Pairing of 14 active spin-½ atoms in shells of a 2:1 oblate trap: quasi-spin bounds

The model keeps four levels at ε = 0, 1, 2, 3 (in model units), with room for Ω = 1, 2, 4, 6 time-reversed pairs. All 14 spin-½ atoms are paired (seniority 0). With p_j pairs in level j, and S₊ = Σ S_j₊ creating a pair in any state,
H = 2 p₂ + 4 p₃ + 6 p₄ − G S₊S₋, G = 0.4.
Bound the lowest energy E in this sector.

Bounds are rounded outwards (lower ones down, upper ones up), and the terms that go into them to the safe side. Gaps come from the printed numbers, unless stated otherwise.

The levels are quasi-spins 1/2, 1, 2, 3, with S_j₊S_j₋ = p_j(Ω_j − p_j + 1). The Fermi sea p = (1, 2, 4, 0) gives E ≤ 20 − 0.4·(1·1 + 2·1 + 4·1) = 17.2. The total quasi-spin is ≤ 13/2, so its Casimir gives S₊S₋ ≤ 7·7 = 49 and E ≥ 20 − 0.4·49 = 0.4. The state φ that attains 49 fills each level to 7/13, and has energy (7/13)·56 − 19.6 ≤ 10.56.

Schur complement. The state φ draws 7 of 13 places without replacement, so its energy variance is (7·6/12)·[288/13 − (56/13)²] ≤ 12.592. Orthogonal to φ the quasi-spin is ≤ 11/2, so S₊S₋ ≤ 6·6 and H ≥ 20 − 0.4·36 = 5.6. With φ's energy rounded down, the lower root of (10.553 − E)(5.6 − E) = 12.592 gives E ≥ 3.74.

Cauchy–Schwarz. Here the hole ordering S₊S₋ = S₋S₊ + 1 does better. With weights w = 0.061, 0.175, 0.312, 0.452 of sum 1, S₋S₊ ≤ Σ S_j₋S_j₊/w_j, so H ≥ Σ f_j(p_j) − 0.4 with convex f_j:
f₁ = −(0.4/0.061)(p + 1)(1 − p), increments 6.56
f₂ = 2 p − (0.4/0.175)(p + 1)(2 − p), increments 2.00, 6.57
f₃ = 4 p − (0.4/0.312)(p + 1)(4 − p), increments 1.44, 4.00, 6.56, 9.13
f₄ = 6 p − (0.4/0.452)(p + 1)(6 − p), increments 2.46, 4.23, 6.00, 7.77, 9.54, 11.31
The 7 smallest increments end at 6.56 (next: 6.56) and give p = (1, 1, 2, 3), so E ≥ 0 − 2.572 + 0.307 + 7.38 − 0.4 ≥ 4.71.

Two-level pieces. Write H as a sum of three pieces, each with one step of the spectrum and a share of G, so that E is at least the sum of their minima. With q pairs above level k, a piece is tridiagonal in q, for two quasi-spins that Perron–Frobenius makes maximal.
k | piece | quasi-spins | q | lowest ≥
1 | 2 q − 0.016 S₊S₋ | 1/2, 6 | 6 to 7 | 11.306
2 | 2 q − 0.156 S₊S₋ | 3/2, 5 | 4 to 7 | 2.062
3 | 2 q − 0.228 S₊S₋ | 7/2, 3 | 0 to 6 | −5.893
Piece 1 has diagonal (11.312, 13.328) and off-diagonal −0.016·(√42). Shifted by −11.306, its pivots are 0.00600, 0.23 > 0.
Piece 2 has diagonal (3.164, 4.696, 6.852, 9.632) and off-diagonal −0.156·(√90, √120, √84). Shifted by −2.062, its pivots are 1.10, 0.646, 0.273, 0.076 > 0.
Piece 3 has diagonal (−1.596, −2.104, −1.7, −0.384, 1.844, 4.984, 9.036) and off-diagonal −0.228·(√42, √120, √180, √192, √150, √72). Shifted by 5.893, its pivots are 4.30, 3.28, 2.29, 1.43, 0.737, 0.300, 2.4 > 0.
Summing all three, E ≥ 7.47.

Barta. No off-diagonal element of H is positive, so E is at least the least local energy Hψ/ψ of any ψ > 0. With the amplitude Π x_j^p_j on each placement of the 7 pairs, Hψ/ψ = Σ 2ε_j p_j − G[7 + (Σ p_j/x_j)(Σ (Ω_j − p_j) x_j)]. For x = 1, 0.769, 0.607, 0.395, the five lowest of the 29 fillings p and the highest are
(0, 1, 0, 6): 38 − 0.4·(7 + 16.491·4.197) ≥ 7.51
(1, 0, 0, 6): 36 − 0.4·(7 + 16.19·3.966) ≥ 7.51
(1, 2, 0, 4): 28 − 0.4·(7 + 13.7274·3.218) ≥ 7.53
(1, 2, 4, 0): 20 − 0.4·(7 + 10.191·2.37) ≥ 7.53
(1, 1, 0, 5): 32 − 0.4·(7 + 14.959·3.592) ≥ 7.70
(0, 0, 4, 3): 34 − 0.4·(7 + 14.185·3.723) ≥ 10.07
So E ≥ 7.51.

The projected BCS state (S₁₊ + 0.74 S₂₊ + 0.51 S₃₊ + 0.34 S₄₊)⁷|0⟩/7! has a squared norm of about 0.106, the t⁷ coefficient of (1 + t) (1 + 0.5476 t)² (1 + 0.2601 t)⁴ (1 + 0.1156 t)⁶. It has ⟨p⟩ ≈ 0.859, 1.53, 2.37, 2.24 and, from unrounded values, Σ 2ε_j⟨p_j⟩ ≤ 25.99451 and ⟨S₊S₋⟩ ≥ 44.15669, so E ≤ 25.99451 − 0.4·44.15669 ≤ 8.3319. Barta's least and greatest local energies Hψ/ψ for a converged ψ > 0 (29 components, 10 ms) give 8.3287 ≤ E ≤ 8.3288, with ⟨p⟩ ≈ 0.860, 1.53, 2.37, 2.24. That upper bound is a gain of 8.8712 on the sea, of which this projected state misses 0.035%.

The column G = 0.4 gives the gap from each lower bound above to 8.3288, as a share of that gain. The other two use their own gains, and retuned, unrounded bounds.
method | G = 0.1 | G = 0.4 | G = 1.6 | time
Casimir | 1320% | 89% | 17% | <1 ms
Schur | 1301% | 52% | 0.83% | <1 ms
Cauchy–Schwarz | 20% | 41% | 38% | 40 ms
two-level pieces | 66% | 9.7% | 0.57% | 20 ms
Barta | 192% | 9.2% | 0.46% | 20 ms